Handy–Bessis bounds for the potential 0.5/r⁶ − 0.5/r + 0.5r⁴ (three dimensions, ℓ = 0)

A particle in three dimensions has H = p² + V(r), with V = 0.5/r⁶ − 0.5/r + 0.5r⁴ and ħ = 2m = 1. Its angular momentum is ℓ = 0. Bound the lowest level of this sector, E₀.

Bounds, including derived ones, are rounded outwards (lower ones down, upper ones up). Widths come from the printed numbers.

The reduced radial function u obeys −u″ + Uu = Eu, with U = V, and vanishes at the origin faster than any power. The lowest state has no node, so μₜ = ∫rᵗu dr are the moments of a positive measure. For a test function h, (H − E)h = R with
  R = −h″ + (0.5r⁴ − 0.5r⁻¹ + 0.5r⁻⁶ − E)h.
At E = E₀, ∫Ru dr = 0. Taking h = rᵗ for any integer t gives
  0.5μₜ₊₄ − Eμₜ − 0.5μₜ₋₁ − t(t − 1)μₜ₋₂ + 0.5μₜ₋₆ = 0
With μ₀ = 1, in terms of E, μ₁, μ₋₁, μ₂, μ₋₂, μ₃, μ₋₃, μ₄, μ₋₄ and μ₅,
  μ₋₆ = 2E + μ₋₁ − μ₄
  μ₋₇ = 2Eμ₋₁ + μ₋₂ − μ₃ + 4μ₋₃
  μ₋₅ = 1 + 2Eμ₁ − μ₅
  μ₋₈ = −μ₂ + 2Eμ₋₂ + μ₋₃ + 12μ₋₄

Their Hankel matrix must be positive, also when weighted by r. Where that fails, some h has R > 0, which the integral above forbids at E₀. At E = 2.2,
  h = r² − 8r + 19.3 − 11r⁻¹ + 2r⁻²
  h″ = 2 − 22r⁻³ + 12r⁻⁴
  R = 0.5r⁶ − 4r⁵ + 9.65r⁴ − 5.5r³ − 1.2r² + 17.1r − 40.46 + 14.55r⁻¹ + 1.1r⁻² + 21r⁻³ − 11.5r⁻⁴ − 4r⁻⁵ + 9.65r⁻⁶ − 5.5r⁻⁷ + r⁻⁸
R is positive for r > 0, with minimum 0.16 at r ≈ 1.23. As h > 0 too, the local energy E + R/h exceeds E, and E₀ > 2.2 (Barta).
At E = 4,
  h = r³ − 6r² + 12.1r − 9.485 + 3.69r⁻¹ − 0.73r⁻² + 0.06r⁻³
  h″ = 6r − 12 + 7.38r⁻³ − 4.38r⁻⁴ + 0.72r⁻⁵
  R = 0.5r⁷ − 3r⁶ + 6.05r⁵ − 4.7425r⁴ − 2.155r³ + 23.135r² − 51.37r + 43.89 − 10.0175r⁻¹ + 1.075r⁻² − 6.755r⁻³ + 1.35r⁻⁴ + 5.33r⁻⁵ − 4.7425r⁻⁶ + 1.845r⁻⁷ − 0.365r⁻⁸ + 0.03r⁻⁹
R is positive for r > 0, with minimum 0.013 at r ≈ 1.15. Also h > 0, so E₀ > 4.
At E = 5.1,
  h = r⁴ − 9.7r³ + 35.9r² − 63.45r + 57.16 − 29.4r⁻¹ + 8.85r⁻² − 1.45r⁻³ + 0.1r⁻⁴
  h″ = 12r² − 58.2r + 71.8 − 58.8r⁻³ + 53.1r⁻⁴ − 17.4r⁻⁵ + 2r⁻⁶
  R = 0.5r⁸ − 4.85r⁷ + 17.95r⁶ − 31.725r⁵ + 23.48r⁴ + 34.27r³ − 185.815r² + 363.12r − 331.541 + 121.36r⁻¹ − 29.935r⁻² + 56.92r⁻³ − 34.935r⁻⁴ − 14.375r⁻⁵ + 26.58r⁻⁶ − 14.7r⁻⁷ + 4.425r⁻⁸ − 0.725r⁻⁹ + 0.05r⁻¹⁰
R is positive for r > 0, with minimum 0.0097 at r ≈ 1.88. Here h changes sign at r ≈ 0.392 and 2.58. Kept only where h < 0, so that hR < 0, the test function is a trial state of energy below E, so E₀ < 5.1.
The table has the best bounds found as more moments are used, each with an exactly checked h. Diagonalization guides the search for E. The interval's width is relative to the first excitation energy in this sector, E₁ − E₀ ≈ 8.27.

moments | matrix size | E₀ | width | seconds
r⁻⁶ to r⁴ | 6 | ≥ 0.4 | — | 0.02
r⁻⁷ to r⁵ | 7 | ≥ 0.4 | — | 0.02
r⁻⁸ to r⁶ | 8 | ≥ 2.4 | — | 0.03
r⁻⁹ to r⁷ | 9 | [4.1, 12.0] | 0.96 | 0.04
r⁻¹¹ to r⁹ | 11 | [4.46, 4.92] | 0.056 | 0.05
r⁻¹³ to r¹¹ | 13 | [4.659, 4.706] | 0.0057 | 0.1
r⁻¹⁵ to r¹³ | 15 | [4.6879, 4.695] | 8.6×10⁻⁴ | 0.1
r⁻¹⁷ to r¹⁵ | 17 | [4.6883, 4.68926] | 1.2×10⁻⁴ | 0.2
r⁻²¹ to r¹⁹ | 21 | [4.689069, 4.689082] | 1.6×10⁻⁶ | 0.4

With moments from r⁻¹¹ to r⁹: without the matrix weighted by r, only E₀ ≥ 2.3 is found.

Let E* be the lowest level for ℓ = 1. With test functions h,
  R = −h″ + (0.5r⁴ − 0.5r⁻¹ + 2r⁻² + 0.5r⁻⁶ − E)h
  0.5μₜ₊₄ − Eμₜ − 0.5μₜ₋₁ − (t + 1)(t − 2)μₜ₋₂ + 0.5μₜ₋₆ = 0
  μ₋₆ = 2E + μ₋₁ − 4μ₋₂ − μ₄
  μ₋₇ = 2Eμ₋₁ + μ₋₂ − μ₃
  μ₋₅ = 1 + 2Eμ₁ − 4μ₋₁ − μ₅
At E = 3.4,
  h = r² − 10r + 31.5 − 20r⁻¹ + 4r⁻²
  h″ = 2 − 40r⁻³ + 24r⁻⁴
  R = 0.5r⁶ − 5r⁵ + 15.75r⁴ − 10r³ − 1.4r² + 33.5r − 102.1 + 32.25r⁻¹ + 59.4r⁻² − 2r⁻³ − 15.5r⁻⁴ − 5r⁻⁵ + 15.75r⁻⁶ − 10r⁻⁷ + 2r⁻⁸
R is positive for r > 0, with minimum 0.13 at r ≈ 1.30. Also h > 0, so E* > 3.4.
Moments from r⁻²¹ to r¹⁹ put E* in [6.105903, 6.105922], and E* − E₀ in [1.416821, 1.416853].